Bounds on ground-state correlations in the ionic Hubbard model on the two-leg ladder at n = 1

Spin-½ electrons move on an infinite one-dimensional lattice with sites A, B, C and D in each cell. Each cell's bonds, with the far end's cell offset in brackets, are of two types:
  α (legs): A–C, B–D, C–A(1), D–B(1)
  β (rungs): A–B, C–D
Each site has three bonds.

  H = −Σ_bonds t T_ij + Σ_sites [(U/2) q_i² + ε q_i],

with T_ij = Σ_σ (c†_iσ c_jσ + h.c.) and q_i = n_i − 1. Here t = 1 and U = 8; ε = −0.5 on A and D; ε = 0.5 on B and C. There is n = 1 electron per site, and e is the ground-state energy per site. What can be proved about ⟨q(A0)⟩ and ⟨T(A0,B0)⟩ and about other local means, in any ground state averaged over the translations and point symmetries of H? Sites are named by position, so B1 is site B of cell 1.

Bounds and proved ranges are rounded outwards (lower ends down, upper ends up). Percentages and ratios come from the printed numbers.

Averaging also over spin rotations and the particle–hole symmetry changes none of the means bounded here. The state's expectation values (moments) have the given density, and obey four more kinds of constraint. Minimizing and maximizing a mean over all symmetric moments that do so is a semidefinite program, whose dual certifies the range.

Positivity: ⟨O†O⟩ ≥ 0 for every O on one bond, and for all linear combinations of the following. Operators are taken from windows: those of radius 0 to 3, counted in bonds, around the site B0 hold 1, 4, 8 and 12 sites. The largest supplies c_i; b_i. That of radius 2 supplies S_i; {n_i, n_i²}; c_i c_i; c†_i c_j; c_i c_j; q_i c_j; S_i c_j; c†_i c_j c_j; S_i S_j. Here a pair i, j is a bond; b_iσ = (2n_i,−σ − 1)c_iσ; S is the spin. Adjoints and all spin components are included. Positivity is also imposed for all O on the sites A0 B0 C0 D0. These involve 787 moments and give e ≥ −0.4835.

Energy: a ground state lies below every trial state. Uncorrelated sites, filled at random so as to minimize just the on-site terms, have energy 0. A Hartree–Fock state (local spins up to 0.46, hardly any net spin) gives e ≤ −0.3608. Matrix-product states of bond dimension 16, 40 and 100 give e ≤ −0.4125, −0.4291 and −0.4303. So the moments' energy is held below −0.4303.

Stationarity: ⟨[H, O]⟩ = 0 for every number-conserving O. A search among O of low degree gave 26 independent equations with no new moments, raising the bound to −0.4811. Of four simple examples, the three most violated without stationarity follow. We write P_ij = c†_i↑ c†_i↓ c_j↓ c_j↑ + h.c., X_ij = Σ_σ (c†_iσ c_jσ + h.c.)(n_i,−σ − ½), Y_ij = Σ_σ (c†_iσ c_jσ + h.c.)(n_i,−σ − n_j,−σ)², S_ij = ½ c†_i σ c_j + h.c. (σ being the Pauli matrices) and R_kij = c†_k↑ c†_k↓ (c_i↓ c_j↑ + c_j↓ c_i↑) + h.c.
O = Σ_σ c†_iσ c_jσ − h.c., with i = C1, j = A1, gives after merging equivalent terms
  −2⟨q(A1)⟩ + 2⟨q(B1)⟩ + ⟨T(A1,C1)⟩ − 8⟨X(A1,C1)⟩ + 8⟨X(C1,A1)⟩ − ⟨T(A1,D1)⟩ + ⟨T(B1,C1)⟩ − ⟨T(A1,A2)⟩ + ⟨T(C0,C1)⟩ = 0.
From the best trial state's unrounded means these terms are about −0.0353, −0.0353, 0.5327, −0.2102, −0.2102, −0.0159, −0.0159, −0.0050 and −0.0050, with sum −0.0001. Without stationarity, the moments found at the lowest and highest ⟨q(A0)⟩ make it 1.99 and −1.80.
O = Σ_σ c†_iσ c_jσ − h.c., with i = B0, j = A0, gives after merging equivalent terms
  −2⟨q(A0)⟩ + 2⟨q(B0)⟩ + ⟨T(A0,B0)⟩ − 8⟨X(A0,B0)⟩ + 8⟨X(B0,A0)⟩ − 2⟨T(A0,D0)⟩ + 2⟨T(B0,C0)⟩ = 0.
From the best trial state's unrounded means these terms are about −0.04, −0.04, 0.50, −0.18, −0.18, −0.03 and −0.03, which cancel to two decimals. Without stationarity, the moments found at the lowest and highest ⟨q(A0)⟩ make it 1.56 and −1.35.
O = Σ_σ (n_i,−σ − ½) c†_iσ c_jσ − h.c., with i = C1, j = A1, gives after merging equivalent terms
  −1 + 2⟨q(B1)²⟩ − ⟨q(A1) q(C1)⟩ + 4⟨S(A1)·S(C1)⟩ + 2⟨P(A1,C1)⟩ + ⟨X(C1,A1)⟩ + 4⟨Y(A1,C1)⟩ + ⟨X(B1,C1)⟩ + ⟨X(C0,C1)⟩ − 0.5⟨q(C1) T(A1,D1)⟩ + 2⟨S(C1)·S(A1,D1)⟩ + ⟨R(C1,A1,D1)⟩ − 0.5⟨q(C1) T(A1,A2)⟩ + 2⟨S(C1)·S(A1,A2)⟩ + ⟨R(C1,A1,A2)⟩ = 0.
Without stationarity, the moments found at the lowest and highest ⟨q(A0)⟩ make it 0.17 and 0.28.

Stability: the state is a ground state of H − μN for some chemical potential μ, so ⟨O†[H − μN, O]⟩ ≥ 0. This is imposed for linear combinations of one-site operators from the window of radius 2. Particle–hole symmetry allows μ = 0, so they may add or remove particles. For Hermitian O it is the sum rule ⟨[O, [H, O]]⟩ ≥ 0:
  O = q(A0) gives ⟨T(A0,B0)⟩ + 2⟨T(A0,C0)⟩ ≥ 0.

The table has the proved ranges as constraints are added, and then as some are weakened again.
constraints | ⟨q(A0)⟩ | ⟨T(A0,B0)⟩ | seconds
single bonds and energy | −0.4265 to 0.5339 | −0.812 to 2.000 | 0.1
positivity and energy | −0.0459 to 0.0933 | 0.162 to 0.884 | 6
+ stationarity | 0.0051 to 0.0400 | 0.197 to 0.740 | 6
+ stability | 0.0051 to 0.0397 | 0.197 to 0.740 | 6
all four, with the mean-field ceiling −0.3608 | −0.0092 to 0.0554 | 0.014 to 0.829 | 7
no energy ceiling | −0.0258 to 0.0739 | −0.129 to 0.908 | 6
no energy ceiling and no stability | −0.9077 to 0.8231 | −1.110 to 1.122 | 5
For ⟨q(A0)⟩, stationarity narrows the range by 75%. With no ceiling it is 2.9 times as wide, and there stability cuts 94% of the range. For ⟨T(A0,B0)⟩, stationarity narrows the range by 25%. With no ceiling it is 1.9 times as wide, and there stability cuts 54% of the range.

With all constraints, the proved ranges are these, beside uncertified values.
mean | bonds apart | proved range | best trial state | mean field
⟨q(A0)⟩ | 0 | 0.0051 to 0.0397 | 0.0177 | 0.0158
⟨T(A0,B0)⟩ | 1 | 0.197 to 0.740 | 0.500 | 0.446
⟨T(A0,C0)⟩ | 1 | 0.407 to 0.770 | 0.533 | 0.462
⟨S(A0)·S(C0)⟩ | 1 | −0.428 to −0.154 | −0.326 | −0.229
⟨S(A0)·S(B0)⟩ | 1 | −0.581 to 0.057 | −0.337 | −0.227
⟨q(A0) q(C0)⟩ | 1 | −0.062 to −0.009 | −0.029 | −0.027
⟨q(A0) q(B0)⟩ | 1 | −0.058 to 0.012 | −0.026 | −0.025
⟨P(A0,B0)⟩ | 1 | −0.005 to 0.049 | 0.025 | 0.025
⟨P(A0,C0)⟩ | 1 | 0.013 to 0.052 | 0.028 | 0.027

The sign of the spin correlation is antiferromagnetic for ⟨S(A0)·S(C0)⟩, and left open for ⟨S(A0)·S(B0)⟩. The ranges exclude none of the mean-field values. The energy itself is known to 12% of the 0.4303 gained over the uncorrelated sites: −0.4811 ≤ e ≤ −0.4303.